First hole band in a continuum model of twisted bilayer MoSe₂ at 4.5°

Take a moiré period of 4.2 nm and a mass of 0.6 mₑ, rounded so that a wave p = (h, j), in reciprocal vectors 60° apart, costs 189|p|² = 189(h² + hj + j²) meV. Summing over g = (1, 0), (−1, 1), (0, −1), and with illustrative couplings, one valley's holes see −30 Σ cos(g·r + 145°) in layer 1 and −30 Σ cos(g·r − 145°) in layer 2. Tunnelling out of layer 2 multiplies by −9 Σ exp(iq·r), over q = (−1/3, −1/3), (2/3, −1/3), (−1/3, 2/3). Bloch vector k has p = k + G + K in layer 1 and k + G − K in layer 2, with K = (1/3, 1/3). G is any reciprocal vector. With bands E₁(k) ≤ E₂(k) ≤ …, bound the first one's width W and the gap Δ = min E₂ − max E₁, and test whether the band is topological.

Bounds not marked as approximate are rounded outwards (lower ones down, upper ones up), scaled squared distances up and margins down. Percentages and bounds on W and Δ come from the printed numbers.

The potential is at least −81.6 and the tunnelling at most 27 in norm, so H ≥ 189|p|² − 108.6. Using that on the waves beyond a cutoff, in the Schur complement, gives a lower matrix to set against Ritz's. At Γ and ±K, combine each wave with its turns by 120°, which takes (1, 0) to (−1, 1), and by 240°, weighted by 1, ωᵐ and ω²ᵐ, with ω = exp(2πi/3). H conserves this rotation index m, and the waves with |p|² ≤ 1/3 give these small matrices:

k | m | layer: diagonal entry | size of coupling | lowest level ≤ | with more waves
Γ | 0 | 1: 63 − 30 cos 145° ≈ 87.57; 2: 63 − 30 cos 145° ≈ 87.57 | 18 | 69.6 | [66.9, 67.0]
Γ | 1 | 1: 63 − 30 cos 265° ≈ 65.61; 2: 63 − 30 cos 265° ≈ 65.61 | 9 | 56.7 | [54.6, 54.7]
Γ | 2 | 1: 63 − 30 cos 25° ≈ 35.81; 2: 63 − 30 cos 25° ≈ 35.81 | 9 | 26.9 | [24.0, 24.1]
K | 0 | 1: 63 − 30 cos 145° ≈ 87.57; 2: 0 | 9√3 | −2.6 | [−9.4, −9.3]
K | 1 | 1: 63 − 30 cos 25° ≈ 35.81 | – | 35.9 | [30.3, 30.4]
K | 2 | 1: 63 − 30 cos 265° ≈ 65.61 | – | 65.7 | [63.0, 63.1]

Inversion with the layers swapped gives −K the levels of K, with the same m. In the whole zone |k| ≤ 1/√3, and one lower matrix serves for all levels below 39 if the omitted waves lie higher:

waves | omitted waves at least | upper − lower for E₁ and E₂ at the corners
24 | 189(√(13/3) − 1/√3)² − 108.6 ≈ 319 | up to about 0.60
42 | 189(√(19/3) − 1/√3)² − 108.6 ≈ 602 | up to about 0.0088

The symmetry k → −k, the rotations and a mirror with complex conjugation leave 1/12 of the zone, a triangle with corners Γ = (0, 0), M = (1/2, 0) and K = (1/3, 1/3). Cut it into cells, and let μ ≤ E₁ be the lower matrix's least eigenvalue. For any point c, μ − 189|k − c|² is concave in k, so its least value at the corners bounds the whole cell. With rounded entries, four triangles give E₁ ≥ −9.7:

corners | μ there | c | 189 × squared distance to c | least difference
Γ, M, (1/6, 1/6) | 24.0, 0.4, 4.0 | (0.37, 0.01) | 26.6, 3.0, 6.5 | −2.6
(1/6, 1/6), (1/3, 1/12), K | 4.0, 0.2, −9.5 | (0.33, 0.31) | 13.4, 9.6, 0.2 | −9.7
(1/3, 1/12), (5/12, 1/6), K | 0.2, −6.1, −9.5 | (0.33, 0.31) | 9.6, 3.0, 0.2 | −9.7
(1/3, 1/12), M, (5/12, 1/6) | 0.2, 0.4, −6.1 | (5/12, 1/6) | 4.0, 4.0, 0 | −6.1

From above, freeze each cell's lowest state at its centre. Its energy is convex in k, so the corners prove E₁ ≤ 31.2:

corners | frozen state's energy there
Γ, (1/4, 0), (1/12, 1/12) | 31.2, 14.2, 18.8
(1/12, 1/12), (1/4, 0), (1/6, 1/6) | 19.1, 12.4, 5.4
(1/6, 1/6), M, K | 5.1, 4.6, −8.4
(1/4, 0), M, (1/6, 1/6) | 12.1, 2.8, 6.3

E₂ is bounded from below like E₁, after adding to the lower matrix a large multiple of the projector on the centre's lowest state, which has rank one. Conversely, E₁ ≤ −9.3994 at K, E₁ ≥ 24.0598 at Γ and E₂ ≤ 10.2683 at M, so Δ ≤ −13.7915 and W ≥ 33.4592. The slack is the distance to that, as a share of it. Now bisect the worst cell repeatedly, each half keeping its parent's bound if that is better. Here the corner values and distances aren't rounded.

triangles, at most | min E₁ ≥ | max E₁ ≤ | min E₂ ≥ | W ≤ | slack | time
4 | −9.5 | 31.2 | 7.2 | 40.7 | 22% | 91 ms
16 | −9.4019 | 24.0626 | 10.1909 | 33.4645 | 0.016% | 0.4 s
64 | −9.4019 | 24.0626 | 10.2638 | 33.4645 | 0.016% | 0.97 s

So 33.4592 ≤ W ≤ 33.4645 and −13.7988 ≤ Δ ≤ −13.7915 meV. The bands overlap in energy, so these bounds don't show that band 1 is separate, or decide its Chern number.

As the bias (half of which is added to layer 1, and half taken from the last layer) varies from its 0 meV, these are the lowest state's m and the least margin by which it lies below the next:

bias | Γ | K | −K
0 | 2, by 13 | 0, by 39 | 0, by 39
5 | 2, by 14 | 0, by 44 | 0, by 34
15 | 2, by 20 | 0, by 54 | 0, by 25
40 | 2, by 32 | 0, by 78 | 0, by 1.3
80 | 2, by 32 | 0, by 118 | 1, by 32

So bands 1 and 2 touch at −K between 40 and 80.